What an optimal T2′ certificate looks like

Example 1: trans-difluorodiazene with its N2–N3 bond stretched to 1.45 Å, in 3-21G

trans-difluorodiazene (F₂N₂, SMILES F/N=N/F, with its heavy atoms numbered from the left), with its N2–N3 bond stretched from 1.23 to 1.45 Å. Its nuclei are fixed at these points, in Å:
F1 −0.008 −1.737 0
N2 0.529 −0.495 0
N3 −0.529 0.495 0
F4 0.008 1.737 0
We keep 24 electrons in 32 localized RHF/3-21G orbitals, and freeze 8 core electrons. Filled in Hartree–Fock: 1 = s(F1), 2 = p(F1), 3 = pz(F1), 4 = σ(F1–N2), 5 = sp(N2), 6 = σ(N2–N3), 7 = πz(N2–N3), 8 = sp(N3), 9 = σ(N3–F4), 10 = s(F4), 11 = p(F4), 12 = pz(F4). Empty: 13 = σ*(F1–N2), 14 = σ*(N2–N3), 15 = πz*(N2–N3), 16 = σ*(N3–F4). Outer (empty, and beyond the valence shells): 17–20 = s, px, py, pz on F1; 21–24 = s, px, py, pz on N2; 25–28 = s, px, py, pz on N3; 29–32 = s, px, py, pz on F4.

H is the Hamiltonian in these orbitals, defined by its integrals rounded to doubles, and E₀ is its lowest singlet energy, in this finite basis and not the continuum. Energies are in millihartree, measured from the Hartree–Fock energy, rounded to −305.82392 hartree. Hartree–Fock means the solution that our iterations reach, which need not be the lowest. Bounds are proved, rounding errors included, and other numbers are only computed. The bounds are rounded outwards, and the windows between them come from the printed numbers. A solve can stop short of its optimum, usually by under 0.1 millihartree, so two solves of the same program can differ slightly.

A lower bound L comes from a semidefinite program that writes H − L as a sum of squares, plus terms that vanish at this electron number and spin. The P, Q and G conditions supply the squares O†O in which O is a sum of terms a_p a_q (P), of terms a†_p a†_q (Q), or of terms a†_p a_q and a constant (G). The T2′ condition supplies (C + u)†(C + u) + (C + v)(C + v)†, whose three-body parts cancel. Here C is a sum of cubic terms a†_p a_q a_r, and u and v are sums of single annihilators. We use the doublet part of T2′, in which C has spin ½ and is a sum of terms E_pq a_r, where E_pq = a†_p↑ a_q↑ + a†_p↓ a_q↓. The dual program minimizes the energy over one- and two-electron density matrices that give the vanishing terms a zero mean and no allowed square a negative one. No real state need have these relaxed density matrices. A square's mean is a quadratic form in its coefficients, so each condition says that this form's matrix has no negative eigenvalue. To write it, we normal-order the terms with respect to Hartree–Fock, and count distinct products of spin-orbital operators as orthonormal.

An upper bound comes from a trial state, for which we try two or more choices of orbitals and starting point, suggested by a rough solve with T2′, and keep the most promising. Apart from the bound, we compute the state's second-order perturbation correction, from a random sample of its terms if there are too many to sum. After the rough solve, each solve starts near the trial state's density matrices or from an earlier solution, so a relaxed value that hardly affects the lower bound can stay too close to the trial state's.

A selected-CI trial state of about 1 million determinants in localized orbitals gives E₀ ≤ −522.6, and second-order perturbation theory would lower its energy by 10.5. P, Q and G give E₀ ≥ −653.9, so the window between the bounds is 131.3 wide. Adding T2′ gives E₀ ≥ −537.8, a window of 15.2.

Where the energy is. The pair energy of two occupied orbitals is the mean of the terms of H that move an electron from each into the empty orbitals.
pair (a selection) | in the trial state | relaxed, with P, Q and G | relaxed, with T2′ too
1,3: s(F1), pz(F1) | −11.6 | −14.8 | −12.1
6,6: σ(N2–N3), σ(N2–N3) | −20.6 | −27.1 | −21.2
6,7: σ(N2–N3), πz(N2–N3) | −37.6 | −44.3 | −38.5
7,7: πz(N2–N3), πz(N2–N3) | −45.7 | −48.4 | −45.4
8,8: sp(N3), sp(N3) | −13.9 | −21.5 | −14.7
9,9: σ(N3–F4), σ(N3–F4) | −25.5 | −30.0 | −25.8
9,11: σ(N3–F4), p(F4) | −15.6 | −18.8 | −16.4
9,12: σ(N3–F4), pz(F4) | −18.9 | −22.3 | −19.7
11,12: p(F4), pz(F4) | −15.7 | −16.9 | −16.4

Where the slack is. The certificate isn't unique, since a conserved quantity such as N̂ times an annihilator can be moved between C and u and v. We move all of those out of C, which makes its coefficients traceless. A block's weight is the sum of its squared coefficients, its rank counts its orthogonal squares that weigh over 1 millihartree, and its slack is the mean of its squares in the trial state. The slacks add up to the window, apart from rounding. A spin multiplet of squares counts once in the rank, and in full in the weight. With T2′, the ranks can depend on how many squares our solver starts with, and need not be what the optimum requires. With P, Q and G alone:
block | rank | weight | slack
singlet P | 177 | 15000 | 9.07
triplet P | 118 | 55000 | 14.02
singlet Q | 54 | 5400 | 11.42
triplet Q | 23 | 2700 | 4.97
singlet G | 243 | 62000 | 69.89
triplet G | 145 | 24000 | 21.74
With T2′:
block | rank | weight | slack
singlet P | 31 | 1800 | 0.04
triplet P | 15 | 370 | 0.00
singlet Q | 14 | 2300 | 0.29
triplet Q | 2 | 140 | 0.01
singlet G | 28 | 5800 | 2.27
triplet G | 13 | 220 | 0.00
T2′ | 34 | 83000 | 12.46

Dressed annihilators. The Hartree–Fock state is annihilated by a_s if s is empty and by a†_s if s is filled. So call a_s the leading term of s, in u if s is empty and in v if it is filled. Let Z be the Gram matrix of the T2′ squares' coefficients, shared equally between the two spins, and let W be its block on the leading terms. Column s of Z W⁻¹ defines a square τ_s with the coefficient 1 on the leading term of s and 0 on the other leading terms. With no repulsion, W could be f − μ on the empty orbitals and μ − f on the filled ones, for the Fock matrix f and a Fermi level μ. The table compares them, for the valence orbitals and one outer orbital of each type. It then gives, in thousandths, the trial state's mean of the leading term's square alone (n_s or 1 − n_s, for one spin), its mean of τ_s, and the mean of τ_s at the relaxed density matrices of P, Q and G, where a negative value is a violation. We start the solver with each W_ss near |f_ss − μ|. We stop it once the bound has settled, so a W_ss that hardly affects the bound can still be well off its optimal value.
orbital (a selection) | f_ss | W_ss | leading term alone | τ_s | τ_s, relaxed
1 s(F1) | −1389 | 866 | 5.0 | 0.29 | −3.4
2 p(F1) | −716 | 217 | 6.9 | 0.61 | 0.6
3 pz(F1) | −714 | 231 | 12.3 | 0.93 | −4.5
4 σ(F1–N2) | −1115 | 645 | 21.5 | 0.74 | −7.9
5 sp(N2) | −800 | 295 | 12.9 | 1.28 | −2.3
6 σ(N2–N3) | −1017 | 540 | 23.6 | 0.98 | −7.1
7 πz(N2–N3) | −546 | 168 | 82.8 | 1.88 | −20.1
8 sp(N3) | −800 | 295 | 12.9 | 1.28 | −2.3
9 σ(N3–F4) | −1115 | 645 | 21.5 | 0.74 | −7.9
10 s(F4) | −1389 | 866 | 5.0 | 0.29 | −3.4
11 p(F4) | −716 | 217 | 6.9 | 0.62 | 0.6
12 pz(F4) | −714 | 231 | 12.3 | 0.93 | −4.5
13 σ*(F1–N2) | 341 | 245 | 25.4 | 1.08 | −9.0
14 σ*(N2–N3) | 365 | 296 | 30.5 | 1.33 | −15.5
15 πz*(N2–N3) | 27 | 38 | 95.7 | 4.21 | −20.9
16 σ*(N3–F4) | 341 | 245 | 25.4 | 1.08 | −9.0
17 outer s(F1) | 3658 | 3427 | 2.4 | 0.07 | −0.7
18 outer px(F1) | 2253 | 2055 | 4.5 | 0.11 | −0.8
21 outer s(N2) | 2230 | 2058 | 2.4 | 0.11 | −0.6
22 outer px(N2) | 1396 | 1277 | 2.9 | 0.16 | −1.1

Off the diagonal:
orbitals (a selection) | f_st | W_st
9,10 (occupied) | −391 | 342
6,8 (occupied) | −223 | 192
8,9 (occupied) | −198 | 171
4,6 (occupied) | −110 | 93
17,19 (empty) | 297 | 293
16,29 (empty) | 231 | 211
25,29 (empty) | −228 | −219
21,25 (empty) | −217 | −208

Double excitations. If the state has the amplitude t on the excitation i↑ j↓ → a↑ b↓, then to first order τ_a needs the term −t E_bj a_i and τ_i the term t E_jb a_a, in order to vanish on it. First-order perturbation theory with the diagonal of f gives t = −(ai|bj)/Δ, where Δ = f_aa + f_bb − f_ii − f_jj. The trial state's counterpart is ⟨a†_a↑ a†_b↓ a_j↓ a_i↑⟩.
i,j → a,b (a selection) | (ai|bj) | Δ | first-order t | trial state | coefficient in τ_a | in τ_i
3,3 → 15,15: pz(F1), pz(F1) → πz*(N2–N3), πz*(N2–N3) | 29 | 1482 | −0.020 | −0.021 | 0.025 | −0.036
3,7 → 15,15: pz(F1), πz(N2–N3) → πz*(N2–N3), πz*(N2–N3) | −11 | 1314 | 0.008 | 0.041 | −0.042 | 0.050
4,3 → 13,15: σ(F1–N2), pz(F1) → σ*(F1–N2), πz*(N2–N3) | −57 | 2197 | 0.026 | 0.029 | −0.021 | 0.040
5,5 → 13,13: sp(N2), sp(N2) → σ*(F1–N2), σ*(F1–N2) | 61 | 2282 | −0.027 | −0.039 | 0.046 | −0.058
5,5 → 15,15: sp(N2), sp(N2) → πz*(N2–N3), πz*(N2–N3) | 58 | 1654 | −0.035 | −0.033 | 0.038 | −0.079
6,6 → 14,14: σ(N2–N3), σ(N2–N3) → σ*(N2–N3), σ*(N2–N3) | 195 | 2764 | −0.071 | −0.088 | 0.092 | −0.102
6,7 → 14,15: σ(N2–N3), πz(N2–N3) → σ*(N2–N3), πz*(N2–N3) | 151 | 1955 | −0.077 | −0.070 | 0.095 | −0.111
7,6 → 14,15: πz(N2–N3), σ(N2–N3) → σ*(N2–N3), πz*(N2–N3) | 24 | 1955 | −0.012 | −0.031 | 0.021 | −0.031
7,7 → 15,15: πz(N2–N3), πz(N2–N3) → πz*(N2–N3), πz*(N2–N3) | 189 | 1146 | −0.165 | −0.227 | 0.240 | −0.248
8,8 → 14,14: sp(N3), sp(N3) → σ*(N2–N3), σ*(N2–N3) | 45 | 2330 | −0.019 | −0.024 | 0.030 | −0.044
8,8 → 26,26: sp(N3), sp(N3) → outer px(N3), outer px(N3) | 75 | 4392 | −0.017 | −0.022 | 0.024 | −0.009
8,9 → 16,16: sp(N3), σ(N3–F4) → σ*(N3–F4), σ*(N3–F4) | −16 | 2597 | 0.006 | 0.022 | −0.028 | 0.024
9,9 → 16,16: σ(N3–F4), σ(N3–F4) → σ*(N3–F4), σ*(N3–F4) | 216 | 2912 | −0.074 | −0.097 | 0.089 | −0.106
9,10 → 16,16: σ(N3–F4), s(F4) → σ*(N3–F4), σ*(N3–F4) | −15 | 3186 | 0.005 | 0.022 | −0.028 | 0.031
9,12 → 16,32: σ(N3–F4), pz(F4) → σ*(N3–F4), outer pz(F4) | 106 | 4359 | −0.024 | −0.021 | 0.021 | −0.023
10,10 → 16,16: s(F4), s(F4) → σ*(N3–F4), σ*(N3–F4) | 61 | 3460 | −0.018 | −0.021 | 0.020 | −0.034
11,11 → 30,30: p(F4), p(F4) → outer px(F4), outer px(F4) | 177 | 5938 | −0.030 | −0.033 | 0.032 | −0.018
11,12 → 30,32: p(F4), pz(F4) → outer px(F4), outer pz(F4) | 142 | 5872 | −0.024 | −0.024 | 0.024 | −0.013
12,12 → 32,32: pz(F4), pz(F4) → outer pz(F4), outer pz(F4) | 195 | 5806 | −0.034 | −0.035 | 0.036 | −0.008

Other terms. These are the largest coefficients of E_pq a_r in some of the τ_s. Before each we give the integral (sr|pq), to which its product with a†_s contributes.

τ_3, led by pz(F1):
p,q,r | (sr|pq) | coefficient
20,20,3: outer pz(F1), outer pz(F1), pz(F1) | 843 | −0.27
18,18,3: outer px(F1), outer px(F1), pz(F1) | 767 | −0.25
17,17,3: outer s(F1), outer s(F1), pz(F1) | 818 | −0.24
1,1,3: s(F1), s(F1), pz(F1) | 856 | −0.21
19,19,3: outer py(F1), outer py(F1), pz(F1) | 752 | −0.20
2,2,3: p(F1), p(F1), pz(F1) | 817 | −0.20
1,1,15: s(F1), s(F1), πz*(N2–N3) | −114 | 0.16
18,18,15: outer px(F1), outer px(F1), πz*(N2–N3) | −93 | 0.14

τ_5, led by sp(N2):
p,q,r | (sr|pq) | coefficient
5,5,5: sp(N2), sp(N2), sp(N2) | 806 | −0.27
22,22,5: outer px(N2), outer px(N2), sp(N2) | 614 | −0.24
21,22,5: outer s(N2), outer px(N2), sp(N2) | 117 | −0.23
21,21,5: outer s(N2), outer s(N2), sp(N2) | 631 | −0.21
22,21,5: outer px(N2), outer s(N2), sp(N2) | 117 | −0.21
23,23,5: outer py(N2), outer py(N2), sp(N2) | 584 | −0.19
21,24,7: outer s(N2), outer pz(N2), πz(N2–N3) | 64 | −0.14
21,24,15: outer s(N2), outer pz(N2), πz*(N2–N3) | 68 | −0.12

τ_6, led by σ(N2–N3):
p,q,r | (sr|pq) | coefficient
8,8,14: sp(N3), sp(N3), σ*(N2–N3) | −150 | 0.13
5,5,14: sp(N2), sp(N2), σ*(N2–N3) | 150 | −0.13
15,7,14: πz*(N2–N3), πz(N2–N3), σ*(N2–N3) | 151 | −0.12
16,16,14: σ*(N3–F4), σ*(N3–F4), σ*(N2–N3) | −136 | 0.12
13,13,14: σ*(F1–N2), σ*(F1–N2), σ*(N2–N3) | 136 | −0.12
25,25,14: outer s(N3), outer s(N3), σ*(N2–N3) | −131 | 0.11
21,21,14: outer s(N2), outer s(N2), σ*(N2–N3) | 131 | −0.11
26,26,14: outer px(N3), outer px(N3), σ*(N2–N3) | −130 | 0.11

τ_7, led by πz(N2–N3):
p,q,r | (sr|pq) | coefficient
5,5,15: sp(N2), sp(N2), πz*(N2–N3) | 184 | −0.30
8,8,15: sp(N3), sp(N3), πz*(N2–N3) | −184 | 0.30
28,28,15: outer pz(N3), outer pz(N3), πz*(N2–N3) | −161 | 0.26
24,24,15: outer pz(N2), outer pz(N2), πz*(N2–N3) | 161 | −0.26
7,15,15: πz(N2–N3), πz*(N2–N3), πz*(N2–N3) | 189 | −0.25
25,25,15: outer s(N3), outer s(N3), πz*(N2–N3) | −146 | 0.24
21,21,15: outer s(N2), outer s(N2), πz*(N2–N3) | 146 | −0.24
5,15,5: sp(N2), πz*(N2–N3), sp(N2) | 54 | −0.24

How the squares rebuild H. The term a†_s↑ a†_p↓ a_q↓ a_r↑ has the coefficient (sr|pq) in H. The T2′ squares supply it through products of a cubic term with a single operator from u or v, which can carry any of the four indices, and through products of two cubic terms. Up to rounding, the parts in each row add up to the integral.
integral (a selection) | value | single s | single r | single p | single q | two cubic terms | P | Q and G
(1,2|1,2) | 162 | 27 | 11 | 27 | 11 | 2 | 0 | 83
(1,3|1,3) | 158 | 29 | 6 | 29 | 6 | 0 | 0 | 89
(1,3|17,20) | 130 | 43 | 21 | 8 | 49 | 10 | 0 | 0
(3,20|13,19) | 98 | 2 | 38 | 0 | 37 | −1 | 0 | 20
(4,13|4,13) | 216 | 57 | 23 | 57 | 23 | 24 | 0 | 32
(4,13|19,13) | −102 | −25 | 1 | −41 | 2 | −14 | 0 | −25
(5,7|21,24) | 64 | 29 | 15 | −1 | 9 | 12 | 1 | 0
(6,14|6,14) | 195 | 42 | 30 | 42 | 30 | 11 | 0 | 38
(17,18|17,18) | 123 | 7 | 35 | 7 | 35 | 20 | 19 | 0
(17,20|17,20) | 124 | 4 | 43 | 4 | 43 | 17 | 12 | 0

Example 2: hydrazoic acid with its N2–N3 bond stretched to 1.30 Å, in 3-21G

The definitions and methods carry over from above, with every symbol now referring to this example.

Hydrazoic acid (HN₃, SMILES N=[N+]=[N-], with its heavy atoms numbered from the left), with its N2–N3 bond stretched from 1.12 to 1.30 Å. Its nuclei are fixed at these points, in Å:
N1 0.134 −1.13 0
N2 −0.045 0.043 0
N3 0.001 1.342 0
H −0.625 −1.788 0
We keep 16 electrons in 26 localized RHF/3-21G orbitals, and freeze 6 core electrons. Filled in Hartree–Fock: 1 = sp(N1), 2 = σ(N1–N2), 3 = πz(N1–N2), 4 = σ(N1–H), 5 = σ(N2–N3), 6 = π(N2–N3), 7 = πz(N2–N3), 8 = s(N3). Empty: 9 = σ*(N1–N2), 10 = πz*(N1–N2–N3), 11 = σ*(N1–H), 12 = π*(N2–N3), 13 = σ*(N2–N3). Outer (empty, and beyond the valence shells): 14–17 = s, px, py, pz on N1; 18–21 = s, px, py, pz on N2; 22–25 = s, px, py, pz on N3; 26 = s on H.

Energies are in millihartree, measured from the Hartree–Fock energy, rounded to −162.82180 hartree.

A selected-CI trial state of about 1 million determinants in localized orbitals gives E₀ ≤ −402.2, and second-order perturbation theory would lower its energy by 4.5. P, Q and G give E₀ ≥ −512.5, so the window between the bounds is 110.3 wide. Adding T2′ gives E₀ ≥ −411.8, a window of 9.6.

Where the energy is.
pair (a selection) | in the trial state | relaxed, with P, Q and G | relaxed, with T2′ too
2,3: σ(N1–N2), πz(N1–N2) | −20.7 | −25.7 | −21.1
3,3: πz(N1–N2), πz(N1–N2) | −17.4 | −22.5 | −17.6
4,4: σ(N1–H), σ(N1–H) | −18.0 | −24.8 | −18.4
5,6: σ(N2–N3), π(N2–N3) | −24.2 | −29.0 | −24.7
5,7: σ(N2–N3), πz(N2–N3) | −19.9 | −23.2 | −20.3
6,6: π(N2–N3), π(N2–N3) | −23.5 | −28.0 | −23.9
6,7: π(N2–N3), πz(N2–N3) | −31.6 | −37.1 | −32.2

Where the slack is. With P, Q and G alone:
block | rank | weight | slack
singlet P | 164 | 16000 | 9.77
triplet P | 114 | 35000 | 8.53
singlet Q | 27 | 2800 | 9.81
triplet Q | 9 | 1500 | 4.99
singlet G | 151 | 37000 | 57.33
triplet G | 89 | 16000 | 19.85
With T2′:
block | rank | weight | slack
singlet P | 55 | 3900 | 0.08
triplet P | 29 | 1700 | 0.01
singlet Q | 5 | 500 | 0.19
triplet Q | 0 | under 1 | 0.00
singlet G | 20 | 3700 | 1.26
triplet G | 5 | 100 | 0.00
T2′ | 29 | 52000 | 8.02

Dressed annihilators.
orbital (a selection) | f_ss | W_ss | leading term alone | τ_s | τ_s, relaxed
1 sp(N1) | −594 | 240 | 41.0 | 1.72 | −14.9
2 σ(N1–N2) | −1292 | 865 | 12.6 | 0.37 | −8.3
3 πz(N1–N2) | −590 | 256 | 28.2 | 1.17 | −12.8
4 σ(N1–H) | −887 | 551 | 16.9 | 0.54 | −9.6
5 σ(N2–N3) | −1160 | 741 | 16.4 | 0.45 | −9.1
6 π(N2–N3) | −580 | 252 | 50.1 | 1.48 | −11.4
7 πz(N2–N3) | −464 | 137 | 68.0 | 2.30 | −9.3
8 s(N3) | −793 | 348 | 11.5 | 0.76 | −9.1
9 σ*(N1–N2) | 890 | 680 | 12.8 | 0.45 | −7.0
10 πz*(N1–N2–N3) | 181 | 101 | 87.1 | 2.50 | −32.4
11 σ*(N1–H) | 555 | 422 | 10.8 | 0.42 | −2.8
12 π*(N2–N3) | 157 | 68 | 86.6 | 3.61 | −25.1
13 σ*(N2–N3) | 645 | 465 | 18.3 | 0.65 | −7.4
14 outer s(N1) | 2364 | 2119 | 1.6 | 0.07 | −0.4
15 outer px(N1) | 1456 | 1255 | 3.1 | 0.10 | −0.7
26 outer s(H) | 986 | 826 | 1.0 | 0.06 | 0.1

Off the diagonal:
orbitals (a selection) | f_st | W_st
5,8 (occupied) | −255 | 207
1,4 (occupied) | −169 | 143
1,2 (occupied) | −163 | 141
2,4 (occupied) | −158 | 136
11,26 (empty) | 389 | 323
9,18 (empty) | 264 | 235
9,16 (empty) | −262 | −204
9,13 (empty) | 250 | 219

Double excitations.
i,j → a,b (a selection) | (ai|bj) | Δ | first-order t | trial state | coefficient in τ_a | in τ_i
1,1 → 12,12: sp(N1), sp(N1) → π*(N2–N3), π*(N2–N3) | 58 | 1502 | −0.039 | −0.059 | 0.056 | −0.073
1,6 → 12,12: sp(N1), π(N2–N3) → π*(N2–N3), π*(N2–N3) | −28 | 1488 | 0.019 | 0.039 | −0.055 | 0.048
2,2 → 9,9: σ(N1–N2), σ(N1–N2) → σ*(N1–N2), σ*(N1–N2) | 182 | 4364 | −0.042 | −0.047 | 0.044 | −0.049
3,1 → 10,12: πz(N1–N2), sp(N1) → πz*(N1–N2–N3), π*(N2–N3) | −58 | 1522 | 0.038 | 0.046 | −0.039 | 0.064
3,3 → 10,10: πz(N1–N2), πz(N1–N2) → πz*(N1–N2–N3), πz*(N1–N2–N3) | 148 | 1542 | −0.096 | −0.086 | 0.102 | −0.152
4,4 → 11,11: σ(N1–H), σ(N1–H) → σ*(N1–H), σ*(N1–H) | 167 | 2884 | −0.058 | −0.073 | 0.064 | −0.065
5,5 → 13,13: σ(N2–N3), σ(N2–N3) → σ*(N2–N3), σ*(N2–N3) | 174 | 3610 | −0.048 | −0.056 | 0.053 | −0.055
6,5 → 12,13: π(N2–N3), σ(N2–N3) → π*(N2–N3), σ*(N2–N3) | 129 | 2542 | −0.051 | −0.047 | 0.049 | −0.054
6,6 → 12,12: π(N2–N3), π(N2–N3) → π*(N2–N3), π*(N2–N3) | 157 | 1474 | −0.107 | −0.122 | 0.126 | −0.149
6,7 → 10,12: π(N2–N3), πz(N2–N3) → πz*(N1–N2–N3), π*(N2–N3) | −10 | 1382 | 0.007 | 0.031 | −0.022 | 0.018
7,1 → 10,12: πz(N2–N3), sp(N1) → πz*(N1–N2–N3), π*(N2–N3) | 43 | 1396 | −0.031 | −0.065 | 0.058 | −0.073
7,4 → 10,12: πz(N2–N3), σ(N1–H) → πz*(N1–N2–N3), π*(N2–N3) | −21 | 1689 | 0.012 | 0.026 | −0.028 | 0.031
7,5 → 10,13: πz(N2–N3), σ(N2–N3) → πz*(N1–N2–N3), σ*(N2–N3) | −101 | 2450 | 0.041 | 0.046 | −0.045 | 0.055
7,6 → 10,12: πz(N2–N3), π(N2–N3) → πz*(N1–N2–N3), π*(N2–N3) | −101 | 1382 | 0.073 | 0.083 | −0.093 | 0.108
7,7 → 10,10: πz(N2–N3), πz(N2–N3) → πz*(N1–N2–N3), πz*(N1–N2–N3) | 113 | 1290 | −0.088 | −0.112 | 0.111 | −0.131
8,8 → 12,12: s(N3), s(N3) → π*(N2–N3), π*(N2–N3) | 82 | 1900 | −0.043 | −0.040 | 0.056 | −0.087
8,8 → 13,13: s(N3), s(N3) → σ*(N2–N3), σ*(N2–N3) | 67 | 2876 | −0.023 | −0.031 | 0.038 | −0.044

Other terms.

τ_1, led by sp(N1):
p,q,r | (sr|pq) | coefficient
16,16,1: outer py(N1), outer py(N1), sp(N1) | 540 | −0.24
15,15,1: outer px(N1), outer px(N1), sp(N1) | 589 | −0.24
14,14,1: outer s(N1), outer s(N1), sp(N1) | 586 | −0.20
17,17,1: outer pz(N1), outer pz(N1), sp(N1) | 569 | −0.17
1,12,1: sp(N1), π*(N2–N3), sp(N1) | −132 | 0.17
1,1,1: sp(N1), sp(N1), sp(N1) | 736 | −0.17
8,8,12: s(N3), s(N3), π*(N2–N3) | 91 | −0.16
8,12,8: s(N3), π*(N2–N3), s(N3) | 23 | −0.16

τ_4, led by σ(N1–H):
p,q,r | (sr|pq) | coefficient
26,11,26: outer s(H), σ*(N1–H), outer s(H) | −76 | 0.20
26,26,4: outer s(H), outer s(H), σ(N1–H) | 541 | −0.20
26,26,11: outer s(H), outer s(H), σ*(N1–H) | −101 | 0.18
26,11,11: outer s(H), σ*(N1–H), σ*(N1–H) | −28 | 0.17
11,11,4: σ*(N1–H), σ*(N1–H), σ(N1–H) | 674 | −0.15
4,4,4: σ(N1–H), σ(N1–H), σ(N1–H) | 755 | −0.12
11,11,12: σ*(N1–H), σ*(N1–H), π*(N2–N3) | 63 | −0.08
26,26,26: outer s(H), outer s(H), outer s(H) | −113 | 0.08

τ_12, led by π*(N2–N3):
p,q,r | (sr|pq) | coefficient
1,1,1: sp(N1), sp(N1), sp(N1) | −132 | −0.28
8,12,8: s(N3), π*(N2–N3), s(N3) | 82 | 0.24
22,23,8: outer s(N3), outer px(N3), s(N3) | −82 | −0.24
16,16,1: outer py(N1), outer py(N1), sp(N1) | −83 | −0.24
8,8,6: s(N3), s(N3), π(N2–N3) | −154 | −0.22
8,6,8: s(N3), π(N2–N3), s(N3) | −54 | −0.21
15,15,1: outer px(N1), outer px(N1), sp(N1) | −96 | −0.20
8,8,1: s(N3), s(N3), sp(N1) | 91 | 0.20

τ_13, led by σ*(N2–N3):
p,q,r | (sr|pq) | coefficient
8,8,8: s(N3), s(N3), s(N3) | 61 | 0.18
24,24,8: outer py(N3), outer py(N3), s(N3) | 43 | 0.14
22,24,8: outer s(N3), outer py(N3), s(N3) | 53 | 0.10
22,22,8: outer s(N3), outer s(N3), s(N3) | 11 | 0.09
8,8,5: s(N3), s(N3), σ(N2–N3) | −132 | −0.08
24,22,8: outer py(N3), outer s(N3), s(N3) | 53 | 0.08
12,6,20: π*(N2–N3), π(N2–N3), outer py(N2) | −56 | 0.07
10,7,20: πz*(N1–N2–N3), πz(N2–N3), outer py(N2) | 42 | −0.07

How the squares rebuild H.
integral (a selection) | value | single s | single r | single p | single q | two cubic terms | P | Q and G
(2,9|2,9) | 182 | 40 | 33 | 40 | 33 | 4 | 2 | 31
(5,6|5,6) | 74 | 18 | 8 | 18 | 8 | 8 | 0 | 13
(5,13|5,13) | 174 | 40 | 26 | 40 | 26 | 11 | 1 | 31
(6,8|12,8) | −54 | −1 | −18 | −2 | −20 | −5 | 0 | −8
(6,8|22,23) | 55 | 18 | 16 | 15 | −2 | 4 | 0 | 3
(7,8|7,8) | 95 | 4 | 26 | 4 | 26 | 1 | 0 | 34
(7,8|10,8) | 53 | 1 | 17 | 6 | 18 | 7 | 0 | 6
(7,8|22,25) | 89 | 23 | 26 | 30 | −1 | 9 | 0 | 1
(8,12|22,23) | −82 | −38 | −12 | −3 | −15 | −13 | −2 | 0
(8,22|12,23) | −87 | −5 | −42 | 0 | −24 | −1 | 0 | −15
(12,23|12,23) | 103 | 0 | 43 | 0 | 43 | 0 | 6 | 12
(22,25|22,25) | 98 | 2 | 10 | 2 | 10 | 35 | 40 | 0

Example 3: the anion FHN⁻ (SMILES [NH-]F), in 6-31+G

The definitions and methods carry over from above, with every symbol now referring to this example.

The anion FHN⁻ (SMILES [NH-]F). Its nuclei are fixed at these points, in Å:
N 0.145 0.783 0
F −0.018 −0.727 0
H −0.858 1.064 0
We keep 14 electrons in 26 delocalized RHF/6-31+G orbitals, and freeze 4 core electrons. They are named by their main parts. Filled in Hartree–Fock: 1 = σ(N–F) + s(F), 2 = sp(N) + σ(N–H) − s(F), 3 = σ(N–F) − σ(N–H) + p(F), 4 = pz(F), 5 = σ(N–F) − σ(N–H) − s(F) − p(F), 6 = sp(N) − σ(N–H) − p(F), 7 = pz(N). Empty: 8 = σ*(N–F), 9 = σ*(N–H). Outer (empty, and beyond the valence shells): 10–17 = s, s, px, py, pz, px, py, pz on N; 18–25 = s, s, px, py, pz, px, py, pz on F; 26 = s on H.

Energies are in millihartree, measured from the Hartree–Fock energy, rounded to −154.30909 hartree.

A selected-CI trial state of about 2 million determinants in localized orbitals gives E₀ ≤ −269.2, and second-order perturbation theory would lower its energy by 0.68. P, Q and G give E₀ ≥ −325.4, so the window between the bounds is 56.2 wide. Adding T2′ gives E₀ ≥ −271.8, a window of 2.6.

Where the energy is.
pair (a selection) | in the trial state | relaxed, with P, Q and G | relaxed, with T2′ too
1,5 | −11.7 | −14.3 | −11.8
2,2 | −8.8 | −13.6 | −9.0
2,6 | −11.1 | −14.4 | −11.3
2,7 | −11.3 | −15.5 | −11.5
3,5 | −17.6 | −19.1 | −17.7
3,6 | −11.8 | −13.7 | −11.9
4,5 | −16.1 | −16.7 | −16.3
5,5 | −16.7 | −19.8 | −16.9
5,6 | −14.4 | −17.4 | −14.6
6,6 | −13.8 | −16.6 | −14.0
6,7 | −14.7 | −17.1 | −14.9
7,7 | −12.6 | −15.0 | −12.9

Where the slack is. With P, Q and G alone:
block | rank | weight | slack
singlet P | 183 | 17000 | 4.67
triplet P | 147 | 35000 | 6.69
singlet Q | 19 | 2300 | 4.25
triplet Q | 3 | 680 | 1.77
singlet G | 139 | 32000 | 28.99
triplet G | 89 | 14000 | 9.74
With T2′:
block | rank | weight | slack
singlet P | 109 | 9600 | 0.05
triplet P | 87 | 12000 | 0.02
singlet Q | 2 | 160 | 0.03
triplet Q | 0 | under 1 | 0.00
singlet G | 18 | 2100 | 0.25
triplet G | 20 | 1000 | 0.01
T2′ | 31 | 39000 | 2.16

Dressed annihilators.
orbital (a selection) | f_ss | W_ss | leading term alone | τ_s | τ_s, relaxed
1 | −1268 | 1100 | 5.7 | 0.07 | −2.6
2 | −756 | 662 | 12.1 | 0.19 | −8.9
3 | −379 | 310 | 16.0 | 0.22 | −6.0
4 | −358 | 266 | 10.5 | 0.17 | −2.3
5 | −325 | 283 | 26.0 | 0.39 | −10.9
6 | −185 | 156 | 25.4 | 0.49 | −7.0
7 | −92 | 55 | 26.7 | 0.77 | 7.6
8 | 577 | 93 | 34.5 | 0.76 | −8.7
9 | 813 | 376 | 16.3 | 0.20 | −3.9
10 | 1236 | 826 | 6.2 | 0.12 | −0.3
12 | 1096 | 684 | 5.0 | 0.08 | −1.2
18 | 1382 | 940 | 4.5 | 0.06 | −1.7
20 | 911 | 516 | 8.9 | 0.08 | −1.6
26 | 1340 | 914 | 1.4 | 0.04 | 0.1

Off the diagonal:
orbitals (a selection) | f_st | W_st
18,19 (empty) | −880 | −794
21,24 (empty) | −693 | −584
10,11 (empty) | −624 | −532
20,23 (empty) | −622 | −522

Double excitations.
i,j → a,b (a selection) | (ai|bj) | Δ | first-order t | trial state | coefficient in τ_a | in τ_i
1,5 → 8,8 | 42 | 2747 | −0.015 | −0.020 | 0.014 | −0.018
2,2 → 8,8 | 82 | 2666 | −0.031 | −0.035 | 0.030 | −0.047
2,2 → 9,9 | 90 | 3138 | −0.029 | −0.034 | 0.027 | −0.034
2,6 → 9,9 | −39 | 2567 | 0.015 | 0.022 | −0.017 | 0.014
2,7 → 9,14 | −60 | 2749 | 0.022 | 0.025 | −0.023 | 0.021
2,7 → 10,14 | 58 | 3172 | −0.018 | −0.019 | 0.021 | −0.013
3,3 → 8,8 | 44 | 1912 | −0.023 | −0.025 | 0.027 | −0.033
3,3 → 9,9 | 41 | 2384 | −0.017 | −0.021 | 0.019 | −0.022
3,3 → 20,20 | 71 | 2580 | −0.028 | −0.025 | 0.027 | −0.025
3,6 → 9,9 | 50 | 2190 | −0.023 | −0.030 | 0.029 | −0.032
4,3 → 22,20 | 68 | 2562 | −0.027 | −0.022 | 0.024 | −0.022
4,4 → 22,22 | 107 | 2544 | −0.042 | −0.038 | 0.041 | −0.039
5,4 → 8,22 | 55 | 2174 | −0.025 | −0.022 | 0.025 | −0.027
5,5 → 8,8 | 105 | 1804 | −0.058 | −0.072 | 0.076 | −0.080
6,5 → 8,8 | −44 | 1664 | 0.026 | 0.037 | −0.037 | 0.037
6,6 → 8,8 | 50 | 1524 | −0.033 | −0.049 | 0.051 | −0.066
6,6 → 9,9 | 75 | 1996 | −0.038 | −0.050 | 0.050 | −0.058
6,6 → 12,12 | 60 | 2562 | −0.023 | −0.026 | 0.028 | −0.019
6,7 → 10,14 | 49 | 2601 | −0.019 | −0.024 | 0.027 | −0.011
6,7 → 12,14 | 63 | 2461 | −0.026 | −0.027 | 0.031 | −0.026
7,5 → 14,8 | −43 | 2082 | 0.021 | 0.023 | −0.022 | 0.020
7,7 → 8,8 | 29 | 1338 | −0.022 | −0.042 | 0.046 | −0.076
7,7 → 14,14 | 131 | 2360 | −0.056 | −0.074 | 0.079 | −0.047
7,7 → 17,17 | 14 | 1642 | −0.009 | −0.020 | 0.023 | −0.008

Other terms.

τ_5:
p,q,r | (sr|pq) | coefficient
1,1,8 | −158 | 0.15
4,4,8 | −139 | 0.15
9,9,8 | 84 | −0.14
14,14,8 | 74 | −0.13
13,13,8 | 71 | −0.13
6,3,8 | 88 | −0.12
5,5,8 | −121 | 0.12
21,21,8 | −89 | 0.12

τ_6:
p,q,r | (sr|pq) | coefficient
26,26,9 | 91 | −0.16
1,1,8 | 83 | −0.12
14,14,8 | −34 | 0.11
4,4,8 | 72 | −0.11
26,26,2 | −78 | 0.11
10,12,6 | 61 | −0.11
13,13,8 | −39 | 0.10
7,7,8 | −28 | 0.10

τ_8:
p,q,r | (sr|pq) | coefficient
14,7,16 | 23 | −0.19
1,1,5 | −158 | −0.16
17,14,16 | 6 | −0.16
16,13,16 | 5 | −0.14
4,4,5 | −139 | −0.14
22,4,16 | −6 | −0.13
26,9,26 | 10 | 0.13
15,12,16 | 5 | −0.12

τ_14:
p,q,r | (sr|pq) | coefficient
8,8,7 | −165 | −0.09
7,7,7 | −160 | −0.08
14,7,7 | 131 | 0.08
2,2,7 | −151 | −0.07
16,16,7 | −21 | 0.07
17,14,7 | 44 | 0.06
11,10,7 | 48 | 0.06
17,14,14 | −84 | 0.06

How the squares rebuild H.
integral (a selection) | value | single s | single r | single p | single q | two cubic terms | P | Q and G
(1,4|1,4) | 149 | 43 | 15 | 43 | 15 | 3 | 0 | 29
(1,5|1,5) | 130 | 47 | 8 | 47 | 8 | 4 | 0 | 17
(3,6|5,8) | 88 | 9 | 1 | 33 | 7 | 28 | 0 | 10
(4,22|4,22) | 107 | 11 | 29 | 11 | 29 | 9 | 1 | 18
(4,22|25,22) | 80 | 0 | 6 | 10 | −1 | 30 | 2 | 34
(7,14|7,14) | 131 | 3 | 44 | 3 | 44 | 14 | 4 | 19
(21,24|21,24) | 87 | 0 | 8 | 0 | 8 | 17 | 51 | 3
(22,25|22,25) | 94 | 5 | 21 | 5 | 21 | 12 | 27 | 3